Bounds on Be₂H⁷⁺ (isosceles triangle with apex angle 45°, R = 0.8 bohr) carried over from other molecules

Two electrons move in the continuum around fixed nuclei: Be(1) and Be(2) are each a distance R from H, at an angle of 45°, where R = 0.8. In atomic units Ĥ = h₁ + h₂ + 1/r₁₂, with h = −∇²/2 − 4/r_Be(1) − 1/r_H − 4/r_Be(2). Energies omit the nuclear repulsion, 16/0.6123 + 2·4/0.8 ≈ 36.131. The point group is C2v, with Be(1) at (0, 0.31, −0.08), H at (0, 0, 0.66) and Be(2) at (0, −0.31, −0.08). How well do certified results for other charges and sizes bound the energy E of its lowest singlet and triplet, with no new integral?

Bounds are rounded outwards (lower ones down, upper ones up), with L/κ and its weighted sum rounded down and the cost of missing charge up. Percentages come from the printed numbers.

Let another molecule have the certified lower bound L, and fit on some of these centres when enlarged κ times. Scaling gives κT − ΣZ/r + 1/r₁₂ ≥ L/κ with its charges Z, where T is the kinetic energy. Averaging over equivalent placings shares those charges out. From a library of solved molecules of comparable charge and size, a linear program picks some, with weights w that use no more repulsion than Ĥ has (Σw ≤ 1), and leave a share t = 1 − Σwκ ≥ 0 of T. If charges totalling z are missing once w is rounded down, they and tT are bounded like a hydrogenic atom, which costs z²/t for singlets and 5z²/(8t) for triplets. Then E is at least Σ wL/κ less that cost. Each row names a molecule, its charges and the centres that it is put on, and κ is the first two centres' distance here over that in the molecule (rounded up if irrational).

singlets of diatomics | L | κ | Z at Be(1) | Z at H | L/κ | w
Li₂⁴⁺ (3, 3) on Be(1), Be(2) | −16.541 | 0.612293/0.8 ≈ 0.76537 | 3 | 0 | −21.612 | 0.376
Li₂⁴⁺ (3, 3) on Be(1), H | −13.512 | 0.8/1.25 = 0.64 | 1.5 | 3 | −21.113 | 0.011
B₂⁸⁺ (5, 5) on Be(1), Be(2) | −43.009 | 0.612293/0.6 ≈ 1.02049 | 5 | 0 | −42.146 | 0.474
N₂¹²⁺ (7, 7) on Be(1), H | −79.698 | 0.8/0.5 = 1.6 | 3.5 | 7 | −49.812 | 0.137
weighted sum |  | 0.99773138 | 3.994 | 0.992 | −35.1599 | 0.998

With z = 2·0.006 + 0.008 and t = 0.00226862, E ≥ −35.1599 − 0.1764 = −35.3363.

singlets of up to three centres | L | κ | Z at Be(1) | Z at H | L/κ | w
Li₂H⁵⁺ (3, 1, 3) on Be(1), H, Be(2) | −18.987 | 0.8/1 = 0.8 | 3 | 1 | −23.734 | 0.391
Li₂He⁶⁺ (3, 2, 3) on Be(1), H, Be(2) | −21.232 | 0.8/1 = 0.8 | 3 | 2 | −26.540 | 0.304
C₂¹⁰⁺ (6, 6) on Be(1), Be(2) | −62.516 | 0.612293/0.5 ≈ 1.22459 | 6 | 0 | −51.051 | 0.217
N₂¹²⁺ (7, 7) on Be(1), Be(2) | −101.267 | 0.612293/0.3 ≈ 2.04098 | 7 | 0 | −49.617 | 0.086
weighted sum |  | 0.99726031 | 3.989 | 0.999 | −32.6933 | 0.998

With z = 2·0.011 + 0.001 and t = 0.00273969, E ≥ −32.6933 − 0.1931 = −32.8864. From above, the library's best singlet trial function for this shape, that of Li₂H⁵⁺ (3, 1, 3) on Be(1), H, Be(2), with κ = 0.8, has T ≤ 9.109, 1/r₁₂ ≤ 1.649 and Σ1/r ≥ 4.597 at Be(1)/Be(2) and 2.160 at H, so E ≤ 9.109/0.8² + (1.649 − 8·4.597 − 2.160)/0.8 ≤ −32.375.

triplets of diatomics | L | κ | Z at Be(1) | Z at H | L/κ | w
Li₂⁴⁺ (3, 3) on Be(1), H | −12.860 | 0.8/1.25 = 0.64 | 1.5 | 3 | −20.094 | 0.164
BBe⁷⁺ (5, 4) on Be(1), Be(2) | −32.201 | 0.612293/0.6 ≈ 1.02049 | 4.5 | 0 | −31.555 | 0.632
B₂⁸⁺ (5, 5) on Be(1), Be(2) | −38.708 | 0.612293/0.6 ≈ 1.02049 | 5 | 0 | −37.931 | 0.13
N₂¹²⁺ (7, 7) on Be(1), H | −73.831 | 0.8/0.5 = 1.6 | 3.5 | 7 | −46.145 | 0.072
weighted sum |  | 0.99777338 | 3.992 | 0.996 | −31.4917 | 0.998

With z = 2·0.008 + 0.004 and t = 0.00222662, E ≥ −31.4917 − 0.1123 = −31.6040.

triplets of up to three centres | L | κ | Z at Be(1) | Z at H | L/κ | w
Li₂He⁶⁺ (3, 2, 3) on Be(1), H, Be(2) | −18.411 | 0.8/1 = 0.8 | 3 | 2 | −23.014 | 0.5
BBe⁷⁺ (5, 4) on Be(1), Be(2) | −32.201 | 0.612293/0.6 ≈ 1.02049 | 4.5 | 0 | −31.555 | 0.403
N₂¹²⁺ (7, 7) on Be(1), Be(2) | −83.139 | 0.612293/0.3 ≈ 2.04098 | 7 | 0 | −40.735 | 0.079
ON¹³⁺ (8, 7) on Be(1), Be(2) | −88.512 | 0.612293/0.4 ≈ 1.53074 | 7.5 | 0 | −57.824 | 0.017
weighted sum |  | 0.99851747 | 3.994 | 1 | −28.4248 | 0.999

With z = 2·0.006 and t = 0.00148253, E ≥ −28.4248 − 0.0608 = −28.4856. From above, the library's best triplet trial function for this shape, that of Li₂H⁵⁺ (3, 1, 3) on Be(1), H, Be(2), with κ = 0.8, has T ≤ 11.620, 1/r₁₂ ≤ 1.101 and Σ1/r ≥ 4.507 at Be(1)/Be(2) and 2.017 at H, so E ≤ 11.620/0.8² + (1.101 − 8·4.507 − 2.017)/0.8 ≤ −28.058.

Solving this system directly shows the losses. In brackets is each bound's distance from the direct upper bound, relative to the ionization energy (the ion's ground energy, from a separate trial function, less this level's upper bound: −17.368 + 32.460 = 15.092 for ¹A₁, −17.368 + 28.149 = 10.781 for ³B₂):

spin | direct enclosure | direct, without electron repulsion | carried lower bounds | carried upper bound
singlet | [−32.46002876, −32.46001915] | −34.742 (15%) | −35.3363 (19%), −32.8864 (2.8%) | −32.375 (0.56%)
triplet | [−28.1494403, −28.1494236] | −29.607 (14%) | −31.6040 (32%), −28.4856 (3.1%) | −28.058 (0.85%)

The carried bounds alone put the triplet at least 3.8894 above the singlet.